A rotating quantum dot: 7 spin-polarized electrons with angular momentum 28 at coupling 4

In the 2D continuum and in oscillator units, 7 spin-polarized electrons have H = Σ (pᵢ² + rᵢ²)/2 + Σ 4/rᵢⱼ, with 21 pairs. Bound the lowest energy E with total angular momentum 28.

Final and intermediate bounds are rounded outwards (lower ones down, upper ones up), with their coefficients rounded in the safe direction. Gaps come from the printed bounds.

1. No repulsion. Angular momentum 28 takes at least 28 quanta, so E ≥ 28 + 7 = 35.

2. A tangent. 1/r is convex in r², so 1/r ≥ 3/(2d) − r²/(2d³) for any d > 0, which leaves a solvable oscillator. The sum of rᵢⱼ² is the particle number times the sum of squared distances from the centre of mass, so only the relative modes soften, to a frequency Ω. Here Ω² = 1 − 28/d³ and the constant is 126/d. The 28 quanta cost 1 each in the centre of mass and Ω < 1 otherwise, so with zero-point motion the oscillators give at least 1 + 34Ω. At and near the optimized d:
d = 3.5: Ω = √(1 − 28/3.5³) ≥ 0.5890 and E ≥ 1 + 34·0.5890 + 126/3.5 ≥ 57.02
d = 4: Ω = √(1 − 28/4³) = 0.75 and E ≥ 1 + 34·0.75 + 126/4 = 58
d = 4.9: Ω = √(1 − 28/4.9³) ≥ 0.8729 and E ≥ 1 + 34·0.8729 + 126/4.9 ≥ 56.39

3. A determinant. Fill the unit oscillator's orbitals, labelled by right and left circular quanta: (1,0) (2,0) (3,0) (4,0) (5,0) (6,0) (7,0) for all spins parallel. The pair distribution follows from the form factors ⟨a|e^(ik·r)|b⟩, quoted without e^(−x/2), where x = k²/2. Each mode contributes the Laguerre polynomial Lₙ(y) on the diagonal, and the squared modulus (m!/n!)y^(n−m)[Lₘ^(n−m)(y)]² between m < n quanta, with y = x/2.
The diagonal form factors sum to 7 − 14x + 7x² − 35x³/24 + 7x⁴/48 − 7x⁵/960 + x⁶/5760 − x⁷/645120, whose square is 49 − 196x + 294x² − 2597x³/12 + 735x⁴/8 − 11809x⁵/480 + 35x⁶/8 − 24529x⁷/46080 + 1037x⁸/23040 − 367x⁹/138240 + 599x¹⁰/5529600 − 11x¹¹/3686400 + 7x¹²/132710400 − x¹³/1857945600 + x¹⁴/416179814400.
Exchange removes the sum of all squared moduli, 7 − x + 27x²/4 − 169x³/24 + 289x⁴/64 − 3361x⁵/1920 + 1123x⁶/2560 − 23689x⁷/322560 + 10831x⁸/1290240 − 2557x⁹/3870720 + 5519x¹⁰/154828800 − x¹¹/774144 + 223x¹²/7431782400 − x¹³/2477260800 + x¹⁴/416179814400.
Halving the rest, Σ⟨e^(ik·rᵢⱼ)⟩ = (21 − 195x/2 + 1149x²/8 − 1675x³/16 + 5591x⁴/128 − 2925x⁵/256 + 10077x⁶/5120 − 8223x⁷/35840 + 5249x⁸/286720 − 2573x⁹/2580480 + 3751x¹⁰/103219200 − 131x¹¹/154828800 + 169x¹²/14863564800 − x¹³/14863564800)e^(−x). By Fourier transformation, xʲe^(−x) adds to ⟨rˢ⟩ the Gaussian's value times (−s/2)(1 − s/2)…(j − 1 − s/2).
In Σ⟨1/rᵢⱼ⟩ the powers of x count as 1, 1/2, 3/4, 15/8, … times √(π/2), which gives (21 − 195/4 + 3447/32 − 25125/128 + 587055/2048 − 2764125/8192 + 20950083/65536 − 31749003/131072 + 303995835/2097152 − 281473335/4194304 + 1559294451/67108864 − 381197817/67108864 + 3770269503/4294967296 − 557732175/8589934592)·√(π/2) ≤ 8.2384.
Its centre of mass isn't in the ground state, so the determinant is kept whole, with the oscillator energy 35, half of it kinetic.

4. The upper bound. Stretching that state by t gives ⟨H⟩ ≤ 35/(2t²) + 35t²/2 + 32.954/t. At t = 1.2, E ≤ 64.82.

Result: 58 ≤ E ≤ 64.82. The gap is 22.9% of the trial energy's rise above step 1, 29.82.

The single tangent and the same determinant at other couplings, with gaps relative to the upper bound's rise above 35:
Coupling 0.8: 39.901 ≤ 1 + 34·√(1 − 5.6/3.5³) + 25.2/3.5 ≤ E ≤ (35/2)(1.05² + 1/1.05²) + 6.59072/1.05 ≤ 41.444, a gap of 23.9%
Coupling 2.4: 49.227 ≤ 1 + 34·√(1 − 16.8/3.7³) + 75.6/3.7 ≤ E ≤ (35/2)(1.13² + 1/1.13²) + 19.77216/1.13 ≤ 53.549, a gap of 23.3%
Coupling 6: 68.375 ≤ 1 + 34·√(1 − 42/4.2³) + 189/4.2 ≤ E ≤ (35/2)(1.3² + 1/1.3²) + 49.4304/1.3 ≤ 77.954, a gap of 22.3%
Coupling 10: 87.49 ≤ 1 + 34·√(1 − 70/4.6³) + 315/4.6 ≤ E ≤ (35/2)(1.45² + 1/1.45²) + 82.384/1.45 ≤ 101.94, a gap of 21.6%
Coupling 20: 129.08 ≤ 1 + 34·√(1 − 140/5.5³) + 630/5.5 ≤ E ≤ (35/2)(1.74² + 1/1.74²) + 164.768/1.74 ≤ 153.46, a gap of 20.6%